A particle in a dodecomino with two partitions

· A B ·
C D E F
G H I J
K L · ·

A to L are unit squares. Walls of zero thickness stand between D and E and between I and J. Bound the lowest eigenvalue λ of the continuum −∇² in the lettered region, with ψ = 0 on its walls. Which shared edges matter most to the lower bound?

Bounds are rounded outwards (lower ones down, upper ones up). Gaps and losses come from the printed bounds.

Enlarging the region lowers λ, so the enclosing 4×4 box gives λ ≥ π²(1/16 + 1/16) ≥ 1.233. Rounding it into a disc of the same area 12 also lowers it (Faber–Krahn), so λ ≥ 2.4048²π/12 ≥ 1.514. Along a wall-to-wall chord of length ℓ, the kinetic energy is at least π²/ℓ² per unit probability. Summed over the axis-parallel chords through a point, 1/ℓ² is 1/16 + 1/9 = 25/144 in H; 1/9 + 1/9 = 2/9 in G and I; 1/16 + 1/4 = 5/16 in A, D and L; 1/9 + 1/4 = 13/36 in B, C, E and K; 1/4 + 1/4 = 1/2 in F; 1/4 + 1 = 5/4 in J. So λ ≥ 25π²/144 ≥ 1.713.

The inscribed 2×3 rectangle CDGHKL gives λ ≤ 13π²/36 ≤ 3.565. A better trial state mixes the normalized ground states of three rectangles, each extended by zero: u₁ on CDGHKL (2×3, level 3.565), u₂ on ADHL (1×4, level 10.49) and u₃ on GHI (3×1, level 10.97). Where they overlap, (∫uᵢuⱼ, ∫∇uᵢ·∇uⱼ) is (0.534, 1.65) for u₁u₂; (0.580, 1.28) for u₁u₃; (0.415, 0.712) for u₂u₃. These are rounded to the safe side, and ψ = 20u₁ + u₂ + 2u₃ has ∫ψ² ≥ 474.42 and ∫|∇ψ|² ≤ 1651.618, so λ ≤ 3.482.

Hersch's method gives each shared edge its own number p, and adds p∫ψ² over that edge to the energy on one side and −p∫ψ² on the other, which changes nothing in total. Each square then separates into intervals with these Robin coefficients at their ends (∞ at walls), and λ is at least the lowest square's level. The table gives each interval's two coefficients and its ground state, with rounded constants and coordinates measured within the square, and adds up the exact levels, each rounded down.

square | x ends: ground state | y ends: ground state | level ≥
A | (∞, 0.9): sin(1.99x) | (−1.3, ∞): sinh(0.978(1−y)) | 3.978 − 0.956 = 3.022
B | (−0.9, ∞): sin(0.542(1−x)) | (0.1, ∞): sin(1.63(1−y)) | 0.294 + 2.663 = 2.957
C | (∞, −0.6): sin(1.05x) | (−0.3, ∞): sin(1.35(1−y)) | 1.108 + 1.829 = 2.937
D | (0.6, ∞): sin(1.88(1−x)) | (−0.9, 1.3): sinh(0.826(1−y) + 0.75) | 3.533 − 0.683 = 2.850
E | (∞, 1.8): sin(2.25x) | (−1.3, −0.1): cosh(1.47(1−y) − 0.068) | 5.046 − 2.156 = 2.890
F | (−1.8, ∞): sinh(1.68(1−x)) | (2.6, ∞): sin(2.40(1−y)) | −2.819 + 5.744 = 2.925
G | (∞, −0.2): sin(1.43x) | (0.6, 0.3): cos(0.905y − 0.59) | 2.050 + 0.819 = 2.869
H | (0.2, 1.5): cos(1.11x − 0.18) | (1, 0.9): cos(1.28y − 0.66) | 1.234 + 1.632 = 2.866
I | (−1.5, ∞): sinh(1.29(1−x)) | (∞, 1.3): sin(2.12y) | −1.659 + 4.497 = 2.838
J | (∞, ∞): sin(πx) | (∞, −2.6): sinh(2.57y) | 9.869 − 6.604 = 3.265
K | (∞, −0.3): sin(1.35x) | (∞, −0.6): sin(1.05y) | 1.829 + 1.108 = 2.937
L | (0.3, ∞): sin(1.74(1−x)) | (∞, −1): y | 3.032

Hence λ ≥ 2.838, set by I. Subdividing tightens this. Each row below uses the optimal p on its grid for the lower bound, and Rayleigh–Ritz with piecewise biquadratic functions for the upper one. Graded parts grow as 1:3:5:… from both ends.

parts per side | numbers p | functions | lower | upper | gap/upper | time
1 | 14 | 28 | 2.892 | 3.249 | 11% | 4 ms
2 equal | 76 | 152 | 3.020 | 3.209 | 5.9% | 10 ms
4 equal | 344 | 688 | 3.095 | 3.191 | 3.0% | 30 ms
8 equal | 1456 | 2912 | 3.135 | 3.182 | 1.5% | 0.1 s
8 graded | 1456 | 2912 | 3.156 | 3.177 | 0.66% | 0.1 s
16 graded | 5984 | 11968 | 3.1686 | 3.1748 | 0.20% | 0.7 s

The certificate's 2.838 closes 77% of the gap between the chords' 1.713 and the upper bound 3.1748.

The undivided squares give 2.892 with optimal p. Here one edge at a time is held at p = 0, a plain Neumann cut, and the others are re-optimized.

edge | size of its best p | λ ≥ | loss
H–I | 1.49 | 2.427 | 0.465
H–L | 1.06 | 2.544 | 0.348
D–H | 0.86 | 2.597 | 0.295
E–I | 1.32 | 2.771 | 0.121
E–F | 1.82 | 2.784 | 0.108
C–D | 0.57 | 2.794 | 0.098
A–D | 1.33 | 2.806 | 0.086
G–K | 0.59 | 2.826 | 0.066
G–H | 0.21 | 2.859 | 0.033
C–G | 0.36 | 2.860 | 0.032
F–J | 2.67 | 2.861 | 0.031
K–L | 0.33 | 2.873 | 0.019
A–B | 0.88 | 2.876 | 0.016
B–E | 0.04 | 2.892 | <0.001

The largest p, 2.67 at F–J, isn't the most needed: its two squares hold <0.1% of the best trial state, and those of H–I hold 37%.